A sum of squares for free fermions on a graph of six sites and nine bonds

The c are fermion operators, and n = c†c. There are N particles. Enclose the lowest eigenvalue E₀ of
  H = −n₁ − (c†₁c₂ + c†₁c₃ + c†₁c₄ + c†₂c₄ + 3c†₂c₅ + c†₃c₄ + 3c†₃c₅ + c†₄c₆ + c†₅c₆ + h.c.); N = 3

Bounds are rounded outwards (lower ones down, upper ones up). Unless stated otherwise, percentages come from the rounded numbers as printed.

The aim is to write the energy as a constant plus squares A†A, whose means cannot be negative. H is unchanged by complex conjugation and the site permutation (2 3). Average the ground state over the group that these generate, and write ≃ between operators that then have equal means. Then H ≃ −n₁ − 4c†₁c₂ − 2c†₁c₄ − 4c†₂c₄ − 12c†₂c₅ − 2c†₄c₆ − 2c†₅c₆. Take
  A₁ = 5c₁ − 8c₂ − 4c₃ − 4c₄ + 7c₅ + 3c₆
    A₁†A₁ = 25n₁ + 64n₂ + 16n₃ + 16n₄ + 49n₅ + 9n₆ − (40c†₁c₂ + 20c†₁c₃ + 20c†₁c₄ − 35c†₁c₅ − 15c†₁c₆ − 32c†₂c₃ − 32c†₂c₄ + 56c†₂c₅ + 24c†₂c₆ − 16c†₃c₄ + 28c†₃c₅ + 12c†₃c₆ + 28c†₄c₅ + 12c†₄c₆ − 21c†₅c₆ + h.c.) ≃ 25n₁ + 80n₂ + 16n₄ + 49n₅ + 9n₆ − 120c†₁c₂ − 40c†₁c₄ + 70c†₁c₅ + 30c†₁c₆ + 64c†₂c₃ + 96c†₂c₄ − 168c†₂c₅ − 72c†₂c₆ − 56c†₄c₅ − 24c†₄c₆ + 42c†₅c₆
  A₂ = 5c₂ + 10c₃ − 7c₄ − 10c₅ + 6c₆
    A₂†A₂ = 25n₂ + 100n₃ + 49n₄ + 100n₅ + 36n₆ + (50c†₂c₃ − 35c†₂c₄ − 50c†₂c₅ + 30c†₂c₆ − 70c†₃c₄ − 100c†₃c₅ + 60c†₃c₆ + 70c†₄c₅ − 42c†₄c₆ − 60c†₅c₆ + h.c.) ≃ 125n₂ + 49n₄ + 100n₅ + 36n₆ + 100c†₂c₃ − 210c†₂c₄ − 300c†₂c₅ + 180c†₂c₆ + 140c†₄c₅ − 84c†₄c₆ − 120c†₅c₆
  A₃ = 5c†₁ + 3c†₄ − 2c†₅
    A₃†A₃ = 38 − 25n₁ − 9n₄ − 4n₅ − (15c†₁c₄ − 10c†₁c₅ − 6c†₄c₅ + h.c.) ≃ 38 − 25n₁ − 9n₄ − 4n₅ − 30c†₁c₄ + 20c†₁c₅ + 12c†₄c₅
  A₄ = 5c†₁ + 9c†₂ + 9c†₃ + 5c†₄ + 11c†₅ + 3c†₆
    A₄†A₄ = 342 − 25n₁ − 81n₂ − 81n₃ − 25n₄ − 121n₅ − 9n₆ − (45c†₁c₂ + 45c†₁c₃ + 25c†₁c₄ + 55c†₁c₅ + 15c†₁c₆ + 81c†₂c₃ + 45c†₂c₄ + 99c†₂c₅ + 27c†₂c₆ + 45c†₃c₄ + 99c†₃c₅ + 27c†₃c₆ + 55c†₄c₅ + 15c†₄c₆ + 33c†₅c₆ + h.c.) ≃ 342 − 25n₁ − 162n₂ − 25n₄ − 121n₅ − 9n₆ − 180c†₁c₂ − 50c†₁c₄ − 110c†₁c₅ − 30c†₁c₆ − 162c†₂c₃ − 180c†₂c₄ − 396c†₂c₅ − 108c†₂c₆ − 110c†₄c₅ − 30c†₄c₆ − 66c†₅c₆
  (Σn − 3) ≃ −3 + n₁ + 2n₂ + n₄ + n₅ + n₆, whose mean is 0
Let W = A₁†A₁ + A₂†A₂ + 2A₃†A₃ + A₄†A₄ − 22(Σn − 3), and compare it with the energy term by term:
operator | coefficient in W | in 72H
c†₁c₂ | −120 − 180 = −300 | −288
c†₁c₄ | −40 + 2·(−30) − 50 = −150 | −144
c†₂c₄ | 96 − 210 − 180 = −294 | −288
c†₂c₅ | −168 − 300 − 396 = −864 | −864
c†₄c₆ | −24 − 84 − 30 = −138 | −144
c†₅c₆ | 42 − 120 − 66 = −144 | −144
n₁ | 25 + 2·(−25) − 25 − 22 = −72 | −72
c†₁c₅ | 70 + 2·20 − 110 = 0 | 0
c†₁c₆ | 30 − 30 = 0 | 0
n₂ | 80 + 125 − 162 − 22·2 = −1 | 0
c†₂c₃ | 64 + 100 − 162 = 2 | 0
c†₂c₆ | −72 + 180 − 108 = 0 | 0
n₄ | 16 + 49 + 2·(−9) − 25 − 22 = 0 | 0
c†₄c₅ | −56 + 140 + 2·12 − 110 = −2 | 0
n₅ | 49 + 100 + 2·(−4) − 121 − 22 = −2 | 0
n₆ | 9 + 36 − 9 − 22 = 14 | 0
1 | 2·38 + 342 − 22·(−3) = 484 | 0
So 72H ≃ W − 484 + n₂ + 2n₅ − 14n₆ + 12c†₁c₂ + 6c†₁c₄ − 2c†₂c₃ + 6c†₂c₄ + 2c†₄c₅ − 6c†₄c₆. As ⟨W⟩ ≥ 0 and products of n's have means in [0, 1] and the other terms in [−½, ½], E₀ ≥ (−484 − 14 − 6 − 3 − 1 − 3 − 1 − 3)/72 = −515/72 ≥ −7.1528.

For an upper bound, take the state (unnormalized; a ket lists its sites' occupations, and its own creation operators stand in the order of those sites):
  3|110100⟩ + 4|110001⟩ + 3|101100⟩ + 4|101001⟩ − 4|100110⟩ + 6|100011⟩ − 2|010101⟩ + |010011⟩ − 2|001101⟩ + |001011⟩ + 3|000111⟩ on sites 1, 2, 3, 4, 5 and 6, with ⟨c†₁c₂⟩ = ⟨c†₁c₃⟩ = 6/121, ⟨c†₁c₄⟩ = 34/121, ⟨c†₂c₄⟩ = ⟨c†₃c₄⟩ = 3/121, ⟨c†₂c₅⟩ = ⟨c†₃c₅⟩ = 42/121, ⟨c†₄c₆⟩ = 48/121, ⟨c†₅c₆⟩ = 0, ⟨n₁⟩ = 102/121
This gives −4·(6/121) − 2·(34/121) − 4·(3/121) − 12·(42/121) − 2·(48/121) = −64/11 from the hopping and −102/121 from the site terms. So ⟨H⟩ = −806/121 ≤ −6.6611.

Hence −7.1528 ≤ E₀ ≤ −6.6611, a gap of 8.5% of the energy that the trial state gains by hopping (5.818). Numerically (uncertified) E₀ ≈ −6.8235, so the lower bound has 67% of the slack. Of the unrounded lower bound's slack in the ground state, in shares rounded to add up, the squares in turn hold 2%, under 1%, under 1%, 1%, and the leftover terms 96%.